Contact forces on a line: energy bounds for AABB and AAABB with masses 1 : 6

Particles on a continuous line, at zero total momentum, have H = Σpᵢ²/2mᵢ − Σgᵢⱼ δ(xᵢ − xⱼ), with ħ = 1, masses m_A = 1 and m_B = 6, and couplings g_AA = 3, g_AB = 4 and g_BB = 1. Like particles are bosons. Bound the bottom E of the spectrum of AABB and AAABB, and test its stability.

Bounds given as decimals are rounded outwards (lower ones down, upper ones up), and decimal values of ε down. Percentages come from the printed numbers.

Pairs. If the kinetic energy is shared out as Σaᵢⱼpᵢⱼ², with pᵢⱼ conjugate to xᵢ − xⱼ, each attractive pair contributes at least −g²/4a. With μ the reduced mass, the naive a = 1/[2μ(N − 1)], for N particles, drops the pairs' overall motion, and Hall and Post's a = (mᵢ + mⱼ)/(2μΣm) does not. Their optimized version also mixes spectators' momenta into each pᵢⱼ (particles are numbered alphabetically). Percentages are gaps to the best upper bound, relative to its size.
For AABB, the attractive pairs AA, AB and BB get a = (1/3, 7/36, 1/18) and E ≥ −27/4 + 4 × (−144/7) − 9/2 = −2619/28 (78%), or a = (1/7, 7/24, 1/7) and E ≥ −63/4 + 4 × (−96/7) − 7/4 = −1013/14 (38%). With p₁₂ = (p₁ − p₂)/2, p₁₃ = (p₁ − p₃)/2 − (1/4)p₂ − (5/24)p₄ and p₃₄ = (p₃ − p₄)/2, the shares can be a = (0.28544, 0.31758, 0.058601), rounded down, and E ≥ −62.53 (19%).
For AAABB, the attractive pairs AA, AB and BB get a = (1/4, 7/48, 1/24) and E ≥ 3 × (−9) + 6 × (−192/7) − 6 = −1383/7 (102%), or a = (2/15, 49/180, 2/15) and E ≥ 3 × (−135/8) + 6 × (−720/49) − 15/8 = −13785/98 (44%). With p₁₂ = (p₁ − p₂)/2, p₁₄ = (p₁ − p₄)/2 − (13/50)(p₂ + p₃) − (23/100)p₅ and p₄₅ = (p₄ − p₅)/2, the shares can be a = (0.25015, 0.27041, 0.048386), rounded down, and E ≥ −120.91 (23%).

Orderings. Cut space into the orderings of the particles, and split each contact's g into shares y and y′ for the two orderings that meet there. In one ordering, give the particles numbers u that step up by y from left to right. Completing the squares |∂ᵢΨ + 2mᵢuᵢΨ|², with Σmu shifted to 0, absorbs those shares and leaves the energy ε = −2[Σmu² − (Σmu)²/Σm], so E ≥ min ε. One choice is y = g/2. Another is Barta's, 2mᵢuᵢ = −∂ᵢ ln ψ for ψ = exp(−Σκᵢⱼ|xᵢ − xⱼ|) with κ = μg, and then ε is ψ's local energy. Mirror images are counted together.
For AABB, κ = 3/2 (AA), 24/7 (AB) and 3 (BB).
ordering | ε for y = g/2 | 2mu from ψ | its ε
AABB | −969/28 | −117/14, −75/14, 27/7, 69/7 | −1641/28
ABAB | −880/7 | −117/14, −3, 3/2, 69/7 | −1257/28
ABBA | −87/4 | −117/14, −3, 3, 117/14 | −71.35
BAAB | −735/4 | −69/7, −3/2, 3/2, 69/7 | −18.45
Halving is limited by BAAB, where u = (0, 2, 7/2, 11/2) and E ≥ −2[791/4 − (77/2)²/14] = −735/4 (250%). Barta's choice is limited by ABBA, and gives E ≥ −71.35 (36%).
For AAABB, κ = 3/2 (AA), 24/7 (AB) and 3 (BB).
ordering | ε for y = g/2 | 2mu from ψ | its ε
AAABB | −78 | −69/7, −48/7, −27/7, 51/7, 93/7 | −9669/98
AABAB | −2647/15 | −69/7, −48/7, 3/7, 3, 93/7 | −8949/98
AABBA | −48 | −69/7, −48/7, 3/7, 45/7, 69/7 | −12165/98
ABAAB | −3388/15 | −69/7, −45/7, 0, 3, 93/7 | −6981/98
ABABA | −160 | −69/7, −45/7, 0, 45/7, 69/7 | −10197/98
BAAAB | −303 | −93/7, −3, 0, 3, 93/7 | −3765/98
Halving is limited by BAAAB, where u = (0, 2, 7/2, 5, 7) and E ≥ −2[1341/4 − (105/2)²/15] = −303 (209%). Barta's choice is limited by AABBA, and gives E ≥ −12165/98 (27%).

Best shares. Maximizing min ε, with y + y′ ≥ g at each contact, is a convex problem, whose solution is rounded here. The last column compares its multipliers with the orderings' probabilities in the best one-term trial state, each rounded so that they add up to 1. For AABB:
ordering | y | ε | probability
AABB | 1.5, 2.81, 0.5 | −53.52 | 0.348 / 0.323
ABAB | 3.29, 1.19, 0.64 | −53.41 | 0.293 / 0.323
ABBA | 3.36, 0.5, 3.36 | −53.63 | 0.293 / 0.249
BAAB | 0.71, 1.5, 0.71 | −53.41 | 0.066 / 0.105
So E ≥ −53.63, and with six decimals in y, E ≥ −53.51 (2.0%, 0.05 s).
For AAABB:
ordering | y | ε | probability
AAABB | 1.5, 1.5, 2.55, 0.5 | −99.26 | 0.168 / 0.172
AABAB | 1.5, 3.04, 1.45, 0.34 | −99.53 | 0.174 / 0.182
AABBA | 1.5, 3.11, 0.5, 3.66 | −99.42 | 0.367 / 0.316
ABAAB | 3.56, 0.96, 1.5, 0.41 | −99.24 | 0.123 / 0.153
ABABA | 3.59, 0.89, 0.89, 3.59 | −99.30 | 0.143 / 0.133
BAAAB | 0.44, 1.5, 1.5, 0.44 | −99.33 | 0.025 / 0.044
So E ≥ −99.53, and with six decimals in y, E ≥ −99.37 (1.4%, 0.02 s).

Upper bounds. The state exp(−Σ c × gap between neighbours) is continuous if each rate c depends only on the two groups that the gap separates, and an ordering then has weight Π1/c, as does its mirror image.
For AABB, ψ has c = 117/14 (A|ABB), 69/7 (B|AAB), 96/7 (AA|BB) and 159/14 (AB|AB), and the weighted mean of its unrounded ε gives E ≤ −50.43. Rates (7.8, 12, 13, 13) give −51.99, and a sum of six such terms gives −52.45 (0.6 s).
For AAABB, ψ has c = 69/7 (A|AABB), 93/7 (B|AAAB), 117/7 (AA|ABB), 114/7 (AB|AAB) and 144/7 (BB|AAA), and the weighted mean of its ε gives E ≤ −94.77. Rates (9.2, 16, 16, 19, 20) give −97.23, and a sum of six such terms gives −97.99 (1.1 s).

Result. The same method bounds the fragments, whose energies are the break-up thresholds. For AABB, −53.51 ≤ E ≤ −52.45. The thresholds obey E(ABB) ≥ −21.62, E(AAB) ≥ −20.67, E(AB) + E(AB) ≥ −13.72 and E(BB) + E(AA) ≥ −3.75, so AABB is stable by at least 30. For AAABB, −99.37 ≤ E ≤ −97.99. The thresholds obey E(AABB) ≥ −53.51, E(AAAB) ≥ −43.65, E(AAB) + E(AB) ≥ −27.52 and E(ABB) + E(AA) ≥ −23.87, and the rest are no lower than the last, so AAABB is stable by at least 44.